Which excitation classes a density-matrix bound needs: trans-azomethane (CH₃NNCH₃) with C1–N1 at 2.4 Å, (8e, 8o)

The model geometry is C2h, with these bond lengths in Å: C1–N1, C2–N2 1.43; N1–N2 1.24; C1–H1, C1–H3, C2–H5, C2–H6 1.09; C1–H2, C2–H4 1.09. Angles: N2–N1–C1 115°, H2–C1–N1 113°, H1–C1–N1 108°. Dihedrals: H1–C1–N1–N2 122°, C2–N2–N1–C1 180°, N2–N1–C1–H2 0°. From there C1–N1 is set to 2.4 Å, the pieces moving rigidly. H is the Coulomb Hamiltonian of 8 electrons in the 8 natural orbitals of a ¹A′ CASSCF/6-31G solution, with 12 inner orbitals (10 a′, 2 a″) kept full. This finite model is defined by its integrals in double precision, and its lower bounds say nothing about the continuum.

Orbitals (Cs labels; main atomic weights):
1 (a′): σ(C2–N2); N2 2p 57%, C2 2p 23%
2 (a′): σ(N1–N2); N1 2p 45%, N2 2p 44%
3 (a″): π(N1–N2); N2 2p 50%, N1 2p 49%
4 (a′): σ(C1–N1); N1 2p 46%, C1 2p 41%
5 (a′): σ*(C1–N1); C1 2p 44%, N1 2p 41%
6 (a″): π*(N1–N2); N1 2p 50%, N2 2p 48%
7 (a′): σ*(N1–N2); N1 2p 35%, N2 2p 28%, N2 2s 18%
8 (a′): σ*(C2–N2); N2 2p 35%, C2 2p 35%

The determinant Φ with occupations |22220000⟩ lies at −187.8200 hartree. E is H's lowest singlet eigenvalue, in millihartree (mEh) from there, and −E will be called the correlation energy. If operators are sorted by whether each index is filled or empty in Φ, which classes tighten the lower bound?

Energy bounds are rounded outwards (lower ones down, upper ones up). The gaps and percentages that follow come from the printed numbers.

⟨H⟩ is linear in the one- and two-electron density matrices (the moments), so its minimum under conditions that every state obeys is a lower bound, here certified in interval arithmetic. The minimizing moments are called the optimum. With annihilators a, occupations n = a†a and their total N, ⟨B†B⟩ ≥ 0 for any linear combination B of monomials aa (D), a†a† (Q) or a†a (G). For aaa (T1) or a†aa (T2), the three-electron terms cancel in ⟨B†B + BB†⟩ ≥ 0. The moments are spin-invariant, and obey the sum rules ⟨X(N − 8)⟩ = ⟨XS_z⟩ = 0 for X = 1 or a†a.

Full CI (924 ¹A′ functions) gives a state Ψ with the leading weights |22220000⟩ 0.760, |22202000⟩ 0.165, |22020200⟩ 0.027, |21120110⟩ 0.0084, |22002200⟩ 0.0061, |22111100⟩ 0.0044 and occupations 1.975, 1.972, 1.908, 1.637, 0.366, 0.092, 0.028, 0.021. Ψ proves E ≤ −210.888 and is numerically exact, so a lower bound's gap to that is its own slack. DQG gives E ≥ −228.62 in 0.5 s, a gap of 17.732 mEh, or 8.4% of the correlation energy.

Write o for an annihilator on the filled orbitals 1, 2, 3 and 4, and v for one on the empty 5, 6, 7 and 8. The column Φ has ⟨B†B⟩, or ⟨B†B + BB†⟩, in Φ for a monomial B on distinct spin orbitals. Moments are uncertified. Barring one class of monomials from the B of DQG gives:
class | monomials | Φ | E ≥ without it | factor on the gap
oo (D) | C(8,2) = 28 | 1 | −234.4 | ×1.33
ov (D) | 8×8 = 64 | 0 | −232.0 | ×1.19
vv (D) | C(8,2) = 28 | 0 | −235.0 | ×1.36
o†o† (Q) | C(8,2) = 28 | 0 | −233.2 | ×1.26
o†v† (Q) | 8×8 = 64 | 0 | −230.86 | ×1.13
v†v† (Q) | C(8,2) = 28 | 1 | −232.6 | ×1.22
o†o (G) | 8×8 = 64 | 0 | −547 | ×19.0
o†v (G) | 8×8 = 64 | 0 | −1002 | ×44.6
v†o (G) | 8×8 = 64 | 1 | −909 | ×39.4
v†v (G) | 8×8 = 64 | 0 | −575 | ×20.5

Without vv, the optimum violates D, for example on orbitals 4 [σ(C1–N1)], 5 [σ*(C1–N1)] and 6 [π*(N1–N2)]. Take B₁ = a₆↓a₆↑ and B₂ = a₅↓a₄↑.
rounded mean of | Ψ | optimum
B₁†B₁ = n₆↑n₆↓ | 0.035 | 0.035
B₂†B₂ = n₄↑n₅↓ | 0.004 | 0.002
B₁†B₂ = a†₆↑a†₆↓a₅↓a₄↑ | 0.000 | −0.028
In the last column the cross term's size exceeds the Cauchy–Schwarz limit √(0.035×0.002) = 0.008. For B = B₁ + B₂, ⟨B†B⟩ = 0.035 + 0.002 − 2×0.028 = −0.019, against 0.039 in Ψ.

Without o†o†, the optimum violates Q, for example on orbitals 2 [σ(N1–N2)], 4 [σ(C1–N1)] and 5 [σ*(C1–N1)]. Take B₁ = a†₅↑a†₅↓, B₂ = a†₄↑a†₄↓ and B₃ = a†₂↑a†₂↓.
rounded mean of | Ψ | optimum
B₁†B₁ = (1−n₅↑)(1−n₅↓) = 1 − n₅↑ − n₅↓ + n₅↑n₅↓ | 0.811 | 0.809
B₂†B₂ = (1−n₄↑)(1−n₄↓) = 1 − n₄↑ − n₄↓ + n₄↑n₄↓ | 0.177 | 0.187
B₃†B₃ = (1−n₂↑)(1−n₂↓) = 1 − n₂↑ − n₂↓ + n₂↑n₂↓ | 0.005 | 0.006
B₁†B₂ = a₅↓a₅↑a†₄↑a†₄↓ = a†₄↑a†₄↓a₅↓a₅↑ | −0.378 | −0.384
B₁†B₃ = a₅↓a₅↑a†₂↑a†₂↓ = a†₂↑a†₂↓a₅↓a₅↑ | −0.004 | −0.045
B₂†B₃ = a₄↓a₄↑a†₂↑a†₂↓ = a†₂↑a†₂↓a₄↓a₄↑ | 0.002 | −0.011
For B = B₁ + 2B₂ + 2B₃, the last column gives ⟨B†B⟩ = 0.809 + 4×0.187 + 4×0.006 − 4×0.384 − 4×0.045 − 8×0.011 = −0.223, against 0.027 in Ψ.

Without o†v, the optimum violates G, for example on orbitals 1 [σ(C2–N2)], 4 [σ(C1–N1)], 5 [σ*(C1–N1)] and 8 [σ*(C2–N2)]. Take B₁ = a†₅↑a₄↑, B₂ = a†₄↓a₅↓ and B₃ = a†₁↑a₈↑.
rounded mean of | Ψ | optimum
B₁†B₁ = n₄↑(1−n₅↑) = n₄↑ − n₄↑n₅↑ | 0.814 | 0.634
B₂†B₂ = (1−n₄↓)n₅↓ = n₅↓ − n₄↓n₅↓ | 0.179 | 0.170
B₃†B₃ = (1−n₁↑)n₈↑ = n₈↑ − n₁↑n₈↑ | 0.008 | 0.102
B₁†B₂ = a†₄↑a₅↑a†₄↓a₅↓ = a†₄↑a†₄↓a₅↓a₅↑ | −0.378 | −0.358
B₁†B₃ = a†₄↑a₅↑a†₁↑a₈↑ = −a†₁↑a†₄↑a₈↑a₅↑ | −0.014 | −0.203
B₂†B₃ = a†₅↓a₄↓a†₁↑a₈↑ = −a†₁↑a†₅↓a₈↑a₄↓ | 0.007 | −0.028
For B = B₁ + B₂ + B₃, the last column gives ⟨B†B⟩ = 0.634 + 0.170 + 0.102 − 2×0.358 − 2×0.203 − 2×0.028 = −0.272, against 0.231 in Ψ.

Now add one three-index class to DQG. An eigenvalue is the least value of a condition's mean square over B with coefficients of norm 1, here at the DQG optimum (– if above −10⁻⁵).
class | monomials | Φ | eigenvalue | E ≥ | gap closed
ooo (T1) | C(8,3) = 56 | 1 | – | −228.62 | 0%
oov (T1) | C(8,2)×8 = 224 | 0 | −0.015 | −224.68 | 22%
ovv (T1) | 8×C(8,2) = 224 | 0 | −0.0084 | −225.25 | 19%
vvv (T1) | C(8,3) = 56 | 1 | – | −228.62 | 0%
o†oo (T2) | 8×C(8,2) = 224 | 0 | −0.0026 | −228.59 | 0.2%
o†ov (T2) | 8×8×8 = 512 | 0 | −0.012 | −225.76 | 16%
o†vv (T2) | 8×C(8,2) = 224 | 1 | – | −228.62 | 0%
v†oo (T2) | 8×C(8,2) = 224 | 1 | – | −228.62 | 0%
v†ov (T2) | 8×8×8 = 512 | 0 | −0.013 | −225.09 | 20%
v†vv (T2) | 8×C(8,2) = 224 | 0 | −0.0015 | −228.60 | 0.1%

Within oov, the DQG optimum violates T1, for example on orbitals 3 [π(N1–N2)], 4 [σ(C1–N1)], 5 [σ*(C1–N1)] and 6 [π*(N1–N2)]. Take B₁ = a₅↑a₃↓a₃↑ and B₂ = a₆↑a₄↓a₃↑ (braces are anticommutators).
rounded mean of | Ψ | DQG
{B₁†, B₁} = n₃↑n₃↓n₅↑ + (1−n₃↑)(1−n₃↓)(1−n₅↑) = 1 − n₃↑ − n₃↓ − n₅↑ + n₃↑n₃↓ + n₃↑n₅↑ + n₃↓n₅↑ | 0.198 | 0.199
{B₂†, B₂} = n₃↑n₄↓n₆↑ + (1−n₃↑)(1−n₄↓)(1−n₆↑) | 0.004 | 0.002
{B₁†, B₂} = [n₃↑ + (1−n₃↑)]a†₃↓a†₅↑a₆↑a₄↓ = a†₃↓a†₅↑a₆↑a₄↓ | 0.021 | 0.042
In the last column the cross term's size exceeds the Cauchy–Schwarz limit √(0.199×0.002) = 0.020. For B = B₁ − 4B₂, ⟨B†B + BB†⟩ = 0.199 + 16×0.002 − 8×0.042 = −0.105, against 0.094 in Ψ. Alone, this 2×2 block gives E ≥ −228.48, closing 0.8% of the gap.

Two classes in the same B also bring their cross terms. The best six of the 21 pairs within T1 or T2:
pair | their separate shares | E ≥ | gap closed
oov with ovv | 22% and 19% | −220.42 | 46%
o†ov with v†vv | 16% and 0.1% | −221.02 | 43%
o†oo with v†ov | 0.2% and 20% | −221.16 | 42%
o†ov with v†ov | 16% and 20% | −221.58 | 40%
oov with vvv | 22% and 0% | −223.23 | 30%
ooo with ovv | 0% and 19% | −223.48 | 29%

Across oov and ovv, the DQG optimum violates T1, for example on orbitals 1 [σ(C2–N2)], 2 [σ(N1–N2)], 4 [σ(C1–N1)], 5 [σ*(C1–N1)] and 7 [σ*(N1–N2)]. Take B₁ = a₇↓a₅↑a₁↑ and B₂ = a₅↑a₄↑a₂↓.
rounded mean of | Ψ | DQG
{B₁†, B₁} = n₁↑n₅↑n₇↓ + (1−n₁↑)(1−n₅↑)(1−n₇↓) = 1 − n₁↑ − n₅↑ − n₇↓ + n₁↑n₅↑ + n₁↑n₇↓ + n₅↑n₇↓ | 0.0089 | 0.0050
{B₂†, B₂} = n₂↓n₄↑n₅↑ + (1−n₂↓)(1−n₄↑)(1−n₅↑) | 0.0043 | −0.0001
{B₁†, B₂} = −[n₅↑ + (1−n₅↑)]a†₁↑a†₇↓a₄↑a₂↓ = −a†₁↑a†₇↓a₄↑a₂↓ | 0.0007 | 0.0017
The last column's −0.0001 for B₂ is already impossible, and the cross term makes it worse. For B = B₁ − 2B₂, ⟨B†B + BB†⟩ = 0.0050 − 4×0.0001 − 4×0.0017 = −0.0022, against 0.0233 in Ψ. Alone, this 2×2 block gains next to nothing.

Across o†ov and v†vv, the DQG optimum violates T2, for example on orbitals 3 [π(N1–N2)], 4 [σ(C1–N1)], 5 [σ*(C1–N1)] and 6 [π*(N1–N2)]. Take B₁ = a†₆↓a₅↓a₅↑ and B₂ = a†₃↑a₅↑a₄↑.
rounded mean of | Ψ | DQG
{B₁†, B₁} = n₅↑n₅↓(1−n₆↓) + (1−n₅↑)(1−n₅↓)n₆↓ = n₆↓ + n₅↑n₅↓ − n₅↑n₆↓ − n₅↓n₆↓ | 0.204 | 0.202
{B₂†, B₂} = (1−n₃↑)n₄↑n₅↑ + n₃↑(1−n₄↑)(1−n₅↑) | 0.005 | 0.002
{B₁†, B₂} = −[n₅↑ + (1−n₅↑)]a†₃↑a†₅↓a₆↓a₄↑ = −a†₃↑a†₅↓a₆↓a₄↑ | −0.021 | −0.042
In the last column the cross term's size exceeds the Cauchy–Schwarz limit √(0.202×0.002) = 0.020. For B = B₁ + 4B₂, ⟨B†B + BB†⟩ = 0.202 + 16×0.002 − 8×0.042 = −0.102, against 0.116 in Ψ. Alone, this 2×2 block gives E ≥ −228.34, closing 1.6% of the gap.

From the best pair, classes are added according to the eigenvalue that they expose at the last optimum.
added | eigenvalue | spin-adapted operators | E ≥ | gap over −E | DQG gap closed | seconds
oov, ovv | −0.015 | 176 | −220.42 | 4.5% | 46% | 0.9
ooo | −0.0059 | 200 | −218.35 | 3.5% | 58% | 1.0
vvv | −0.0014 | 224 | −217.37 | 3.1% | 63% | 1.1
v†ov | −0.00056 | 416 | −217.23 | 3.0% | 64% | 1.4
o†oo, o†vv | −0.0022 | 592 | −215.95 | 2.4% | 71% | 2.2
o†ov | −0.0017 | 784 | −214.36 | 1.6% | 80% | 4.1
v†vv | −0.00095 | 872 | −212.97 | 0.99% | 88% | 4.7
v†oo | −0.00054 | 960 | −211.902 | 0.48% | 94% | 7.2

With 18% of the operators, oov and ovv bring 49% of what all of T1 and T2 bring.